Ising model on the hcp lattice, with J₁, J₁′, J₂, J₄, J₅ and J₆

The infinite hcp lattice consists of the integer points (x, y, z) with x − y ≡ 0 mod 3 for even z and x − y ≡ 1 mod 3 for odd z, with metric R² = x² + xy + y² + 2z². Each site has a spin σ = ±1, and H = Σ J σᵢσⱼ, counting each pair once, with couplings labelled by symmetry class.

class | R² | example | pairs per site
1 | 3 | (0,0,0) to (1,1,0), Δz = 0 | 3
1′ | 3 | (0,0,0) to (1,0,1), Δz = ±1 | 3
2 | 6 | (0,0,0) to (0,2,1) | 3
4 | 9 | (0,0,0) to (2,1,1), Δz = ±1 | 6
5 | 11 | (0,0,0) to (1,1,2) | 6
6 | 12 | (0,0,0) to (2,2,0) | 3

Bound the ground-state energy per site, E₀, for (J₁, J₁′, J₂, J₄, J₅, J₆) = (8, 4, 5, 1, 7, 6), (20, −15, −11, −5, 5, 8), (6, 3, 3, −1, −7, 5) and (8, −1, −2, 1, 4, 7).

With spatial averages C = ⟨σᵢσⱼ⟩, the energy per site is E = 3J₁C₁ + 3J₁′C₁′ + 3J₂C₂ + 6J₄C₄ + 6J₅C₅ + 3J₆C₆. An inequality that holds in every state of a small cluster can be averaged over all the cluster's symmetry images. That makes it a linear constraint on these moments in any configuration, periodic or not. Below, a, b, c, … are the values on a cluster's sites, in order, and brackets give the classes of their pairs. Each step adds a constraint that the last optimum violates, and minimizes E again. The steps were picked from a wider search, with the final certificate known.

For (8, 4, 5, 1, 7, 6), E = 24C₁ + 12C₁′ + 15C₂ + 6C₄ + 42C₅ + 18C₆. Term by term, E ≥ −117 at the moments (C₁, C₁′, C₂, C₄, C₅, C₆) = (−1, −1, −1, −1, −1, −1).
On the triangle a (0,0,0), b (−1,2,0), c (1,1,2) [ab in class 1; ac, bc in 5], ⟨(a+b+c)²⟩ = 3 + 2C₁ + 4C₅ ≥ 1, as the sum is odd, so L₁ = 1 + C₁ + 2C₅ ≥ 0. It was −2 at the last optimum; now linear programming gives E ≥ −75 at (−1, −1, −1, −1, 0, −1).
On the right triangle a (0,0,0), b (2,2,0), c (0,2,1) [ac, bc in 2; ab in 6], (a+b+c)² ≥ 1 gives L₂ = 1 + 2C₂ + C₆ ≥ 0. It was −2; now E ≥ −60 at (−1, −1, 0, −1, 0, −1).
On (0,0,0), (1,0,1), (1,1,2) [ab, bc in 1′; ac in 5], (a+b+c)² ≥ 1 gives L₃ = 1 + 2C₁′ + C₅ ≥ 0. It was −1; now E ≥ −54 at (−1, −1/2, 0, −1, 0, −1).
On (0,0,0), (1,1,0), (−1,2,0) [all pairs in class 1], (a+b+c)² ≥ 1 gives L₄ = 1 + 3C₁ ≥ 0. It was −2; now E ≥ −50 at (−1/3, −1/3, 0, −1, −1/3, −1).
On (0,0,0), (2,2,0), (1,1,2) [ac, bc in 5; ab in 6], (a+b+c)² ≥ 1 gives L₅ = 1 + 2C₅ + C₆ ≥ 0. It was −2/3; now E ≥ −43 at (−1/3, −1/3, −1/3, −1, −1/3, −1/3).
On (−1,2,0), (2,1,1), (0,0,2) [ab, bc in 4; ac in 5], (a+b+c)² ≥ 1 gives L₆ = 1 + 2C₄ + C₅ ≥ 0. It was −4/3; now E ≥ −39 at (−1/3, −1/3, −1/3, −1/3, −1/3, −1/3).
On a (2,−1,0), b (0,0,0), c (1,1,0), d (2,1,1), e (0,2,1) [ab, ac, bc, de in 1; cd, ce in 1′; ad, be in 2; ae, bd in 4], ⟨(a+b+c+d+e)²⟩ = 5 + 8C₁ + 4C₁′ + 4C₂ + 4C₄ ≥ 1, so L₇ = 1 + 2C₁ + C₁′ + C₂ + C₄ ≥ 0. It was −2/3; now E ≥ −35 at (−1/3, −1/3, −1/3, 1/3, −1/3, −1/3).
On a (0,0,0), b (1,1,0), c (−1,2,0), d (1,0,1), e (0,2,1) [ab, ac, bc, de in 1; ad, bd, be, ce in 1′; ae, cd in 2], ⟨(a+b+c+d+e)²⟩ = 5 + 8C₁ + 8C₁′ + 4C₂ ≥ 1, so L₈ = 1 + 2C₁ + 2C₁′ + C₂ ≥ 0. It was −2/3; now E ≥ −33 at (−1/3, 0, −1/3, 0, −1/3, −1/3).
The certificate is E + 33 = 6L₁ + 3L₂ + 15L₅ + 6L₇ + 3L₈, in which no term is negative. From above, a search of periodic cells suggests σ = −1 only where x + y + 4z ≡ 0, 1, 3, 6 mod 8 (16-site cell). Per cell 32 of 48, 24 of 48, 32 of 48, 48 of 96, 64 of 96 and 32 of 48 pairs are antiparallel, which matches the optimum, so E₀ = −33.
Relative to the ordering energy (a uniformly random configuration’s energy minus this one’s), 33, the gap went 255%, 127%, 82%, 64%, 52%, 30%, 18%, 6.1%, 0, and dropping one constraint reopens it to 24% (L₁), 12% (L₂), 36% (L₅), 6.1% (L₇) or 6.1% (L₈). For general couplings the multipliers are (6J₂ + 12J₅ − 3J₁′ − 6J₄ − 12J₆)/4 on L₁, (6J₂ − 3J₁′ − 6J₄)/4 on L₂, (4J₁ − 3J₁′ − 2J₂ − 6J₄ − 4J₅ + 4J₆)/4 on L₄, (3J₁′ − 6J₂ + 6J₄ + 12J₆)/4 on L₅, 6J₄ on L₇ and (3J₁′ − 6J₄)/2 on L₈. Varying J₄ alone, the proof holds for 0 ≤ J₄ ≤ 1.

For (20, −15, −11, −5, 5, 8), E = 60C₁ − 45C₁′ − 33C₂ − 30C₄ + 30C₅ + 24C₆. With L₁ to L₈, E ≥ −152 at (−1/3, 1, 1, 1, 0, −1).
On (0,2,−1), (0,0,0), (1,0,1) [bc in 1′; ab in 2; ac in 5], (a−b+c)² ≥ 1 gives L₉ = 1 − C₁′ − C₂ + C₅ ≥ 0. It was −1; now E ≥ −122 at (−1/3, 1, 1, 1, 1, −1).
On (0,0,0), (−1,2,0), (2,1,1) [ab in 1; ac, bc in 4], (a+b−c)² ≥ 1 gives L₁₀ = 1 + C₁ − 2C₄ ≥ 0. It was −4/3; now E ≥ −102 at (−1/3, 1, 1, 1/3, 1, −1).
On (4,−2,0), (0,0,0), (2,2,0) [all pairs in class 6], (a+b+c)² ≥ 1 gives L₁₁ = 1 + 3C₆ ≥ 0. It was −2; now E ≥ −86 at (−1/3, 1, 1, 1/3, 1, −1/3).
On (0,0,0), (1,1,0), (1,0,1) [ab in 1; ac, bc in 1′], (a+b−c)² ≥ 1 gives L₁₂ = 1 + C₁ − 2C₁′ ≥ 0. It was −4/3; now E ≥ −76 at (−1/3, 1/3, 1, 1/3, 1/3, −1/3).
On the sites of L₂, (a+b−c)² ≥ 1 gives L₁₃ = 1 − 2C₂ + C₆ ≥ 0. It was −4/3; now E ≥ −74 at (−1/3, 1/3, 1/3, 1/3, −1/3, −1/3).
On a (2,1,−1), b (0,0,0), c (−1,2,0), d (1,0,1), e (0,2,1) [bc, de in 1; bd, ce in 1′; be, cd in 2; ab, ac in 4; ad, ae in 5], ⟨(a−b−c+d+e)²⟩ = 5 + 4C₁ − 4C₁′ − 4C₂ − 4C₄ + 4C₅ ≥ 1, so L₁₄ = 1 + C₁ − C₁′ − C₂ − C₄ + C₅ ≥ 0. It was −2/3; now E ≥ −54 at (−1/3, 1/3, 1/3, 1/3, 1/3, −1/3).
On the sites of L₈, ⟨(a+b+c−d−e)²⟩ = 5 + 8C₁ − 8C₁′ − 4C₂ ≥ 1, so L₁₅ = 1 + 2C₁ − 2C₁′ − C₂ ≥ 0. It was −2/3; now E ≥ −52 at (−1/3, 1/3, −1/3, 1/3, −1/3, −1/3).
On a (1,1,0), b (−1,2,0), c (0,−1,1), d (1,0,1), e (0,0,2) [ab, cd in 1; ad, ce, de in 1′; bd in 2; ac, bc in 4; ae, be in 5], ⟨(a+b−c−d+e)²⟩ = 5 + 4C₁ − 6C₁′ − 2C₂ − 4C₄ + 4C₅ ≥ 1, so L₁₆ = 2 + 2C₁ − 3C₁′ − C₂ − 2C₄ + 2C₅ ≥ 0. It was −2/3; now E ≥ −50 at (−1/3, 1/9, 1/9, 1/3, −1/9, −1/3).
The certificate is E + 50 = 6L₄ + 8L₁₁ + 24L₁₄ + 6L₁₅ + 3L₁₆. Take σ = +1 only where x + y ≡ 0 mod 3 (6-site cell). Per cell 12 of 18, 8 of 18, 8 of 18, 16 of 36, 24 of 36 and 12 of 18 pairs are antiparallel, and the moments are (−1/3, 1/9, 1/9, 1/9, −1/3, −1/3), so E₀ = −50.
Relative to the ordering energy, 50, the gap went 204%, 144%, 104%, 72%, 52%, 48%, 8.0%, 4.0%, 0, and dropping one constraint reopens it to 6.0% (L₄), 23% (L₁₁), 8.0% (L₁₄), 8.0% (L₁₅) or 4.0% (L₁₆). The simpler choice of σ = −1 only where x + y ≡ 0 mod 2 (4-site cell, B19 order) has moments (−1/3, −1/3, 1, −1/3, −1/3, 1), so the certificate's nonzero terms are L₁₁ = 4 and L₁₆ = 4/3, and it lies 8·4 + 3·(4/3) = 36 above the lower bound.

For (6, 3, 3, −1, −7, 5), E = 18C₁ + 9C₁′ + 9C₂ − 6C₄ − 42C₅ + 15C₆. With L₁ to L₁₆, E ≥ −58 at (−1/3, 0, −1/3, 1/3, 1, −1/3).
On the sites of L₁, (a+b−c)² ≥ 1 gives L₁₇ = 1 + C₁ − 2C₅ ≥ 0. It was −4/3; now E ≥ −47 at (1, −1, −1/3, 1, 1, −1/3).
On (0,2,−1), (0,0,0), (2,1,1) [ab in 2; bc in 4; ac in 5], (a+b−c)² ≥ 1 gives L₁₈ = 1 + C₂ − C₄ − C₅ ≥ 0. It was −4/3; now E ≥ −39 at (1, −1, −1/3, −1/3, 1, −1/3).
On the sites of L₅, (a+b−c)² ≥ 1 gives L₁₉ = 1 − 2C₅ + C₆ ≥ 0. It was −4/3; now E ≥ −30 at (−1/3, 0, −1/3, 1/3, 1/3, −1/3).
On the sites of L₁₄, ⟨(b+c+d+e−a)²⟩ = 5 + 4C₁ + 4C₁′ + 4C₂ − 4C₄ − 4C₅ ≥ 1, so L₂₀ = 1 + C₁ + C₁′ + C₂ − C₄ − C₅ ≥ 0. It was −1/3; now E ≥ −28 at (−1/3, 0, −1/3, 0, 1/3, −1/3).
On a (0,0,0), b (1,1,0), c (−1,2,0), d (0,0,2), e (1,1,2) [ab, ac, bc, de in 1; ad, be in a further class 3, with R² = 8; ae, bd, cd, ce in 5], ⟨(a+b+c−d−e)²⟩ = 5 + 8C₁ − 8C₅ − 4C₃ ≥ 1, so 1 + 2C₁ − 2C₅ − C₃ ≥ 0. On a (0,0,0), b (2,−2,1), c (−2,0,1), d (0,2,1), e (0,0,2) [ab, ac, ad, be, ce, de in 2; ae in 3; bc, bd, cd in 6], ⟨(a+b+c+d+e)²⟩ = 5 + 12C₂ + 6C₆ + 2C₃ ≥ 1, so 2 + 6C₂ + 3C₆ + C₃ ≥ 0. Adding these two cancels C₃ and leaves L₂₁ = 3 + 2C₁ + 6C₂ − 2C₅ + 3C₆ ≥ 0. It was −4/3; now E ≥ −83/3 at (−1/3, −1/9, −1/9, 1/9, 1/3, −1/3).
The certificate is E + 83/3 = (5/3)L₄ + (3/2)L₈ + (7/2)L₁₇ + (57/4)L₁₉ + 6L₂₀ + (1/4)L₂₁. Take σ = −1 only at (0,0,0), (3,0,0), (4,1,0), (1,0,1), (0,2,1), (3,2,1), (4,1,2), (−1,2,2), (2,2,2), (1,0,3), (−1,1,3), (2,1,3), with periods (0,3,0), (6,−3,0), (0,0,4) (24-site cell). Per cell 48 of 72, 40 of 72, 40 of 72, 64 of 144, 48 of 144 and 48 of 72 pairs are antiparallel, which matches the optimum, so E₀ = −83/3.
Relative to the ordering energy, 83/3, the gap went 110%, 70%, 41%, 8.4%, 1.2%, 0, and dropping one constraint reopens it to 1.2% (L₈), 12% (L₁₇), 41% (L₁₉), 6.3% (L₂₀) or 1.2% (L₂₁). Dropping just L₄ costs nothing. As C₁′ = −1/9 − (2/9)L₄ + (1/2)L₈ − (1/6)L₁₇ + (1/4)L₁₉ − (1/12)L₂₁, any configuration within ε of E₀ has −1/9 − (1/3)ε ≤ C₁′ ≤ −1/9 + (1/3)ε.

For (8, −1, −2, 1, 4, 7), E = 24C₁ − 3C₁′ − 6C₂ + 6C₄ + 24C₅ + 21C₆. With L₁ to L₂₁, E ≥ −27 at (−1/3, 0, 1/3, −1/3, −1/3, −1/3).
On a (2,−1,0), b (0,0,0), c (3,0,0), d (1,1,0), e (−1,2,0), f (2,2,0), g (0,3,0), k (3,−1,1), l (1,0,1), m (−1,1,1), o (2,1,1), p (0,2,1), r (1,3,1), add these lines, whose means follow the arrows:
  2(ad + bd + cd + de + df + dg + kl + ko + lm + mp + or + pr) + ac + be + fg + lo + lp + op → 30C₁
  −(ak + bm + ck + em + fr + gr) − 2(dl + do + dp) → −12C₁′
  −(ao + bp + cl + el + fp + go) − 2(dk + dm + dr) → −12C₂
  am + ap + bk + bo + cp + cr + eo + er + fk + fl + gl + gm → 12C₄
  ag + bf + ce + km + kr + mr → 6C₆
Over 2¹³ states the least sum is −16, so L₂₂ = 8 + 15C₁ − 6C₁′ − 6C₂ + 6C₄ + 3C₆ ≥ 0. It was −2; now E ≥ −26 at (−1/3, −1/3, 1/3, −1/3, −1/3, −1/3).
On a (2,−1,0), b (−2,1,0), c (0,3,0), d (1,0,1), e (0,2,1) [de in 1; ad, ce in 1′; ae, bd, be, cd in 4; ab, ac, bc in 6], ⟨(a+b+c+d+e)²⟩ = 5 + 2C₁ + 4C₁′ + 8C₄ + 6C₆ ≥ 1, so L₂₃ = 2 + C₁ + 2C₁′ + 4C₄ + 3C₆ ≥ 0. It was −4/3; now E ≥ −76/3 at (−1/3, −1/9, 1/3, −1/9, −1/3, −1/3).
On the sites of L₂₂, add:
  6(kl + ko + lm + mp + or + pr) + 4(lo + lp + op) − 2(ab + ac + be + cf + eg + fg) → 36C₁
  2(al + bl + co + ep + fo + gp) − 4(dl + do + dp) → 0, in class 1′
  −3(ao + bp + cl + el + fp + go) − 4(dk + dm + dr) → −30C₂
  2(am + ap + bk + bo + cp + cr + eo + er + fk + fl + gl + gm) → 24C₄
  6(km + kr + mr) + 5(ag + bf + ce) → 33C₆
  4(kp + lr + mo) − 2(ae + af + bc + bg + cg + ef) → 0, in a further class 4′, with R² = 9
Over 2¹³ states the least sum is −33, so L₂₄ = 11 + 12C₁ − 10C₂ + 8C₄ + 11C₆ ≥ 0. It was −8/9; now E ≥ −276/11 at (−1/3, −1/33, 7/33, −5/33, −1/3, −1/3).
The certificate is E + 276/11 = 12L₁ + (3/22)L₄ + (117/22)L₁₁ + (6/11)L₂₂ + (3/22)L₂₃ + (3/11)L₂₄. Take σ = −1 only where x + y ≡ 0, 1, 3, 6 mod 8 (16-site cell). Per cell 32 of 48, 24 of 48, 16 of 48, 48 of 96, 64 of 96 and 32 of 48 pairs are antiparallel, and the moments are (−1/3, 0, 1/3, 0, −1/3, −1/3), so −276/11 ≤ E₀ ≤ −25. The gap, (3/22)·(2/3) = 1/11, comes from L₂₃ = 2/3. The search did not close it.
Relative to the ordering energy, 25, the gap went 8.0%, 4.0%, 1.3%, 0.36%, and dropping one constraint widens it to 0.53% (L₄), 6.1% (L₁₁), 2.0% (L₂₂), 0.80% (L₂₃) or 1.3% (L₂₄). Dropping just L₁ costs nothing. The simpler choice of σ = −1 only where y ≡ 0, 1 mod 4 (8-site cell) has moments (−1/3, 1/3, −1/3, −1/3, −1/3, −1/3), so the certificate's nonzero term is L₂₄ = 4, and it lies (3/11)·4 = 12/11 above the lower bound.

The searches whose results were kept took 0.7 s, with candidate clusters and inequalities already listed.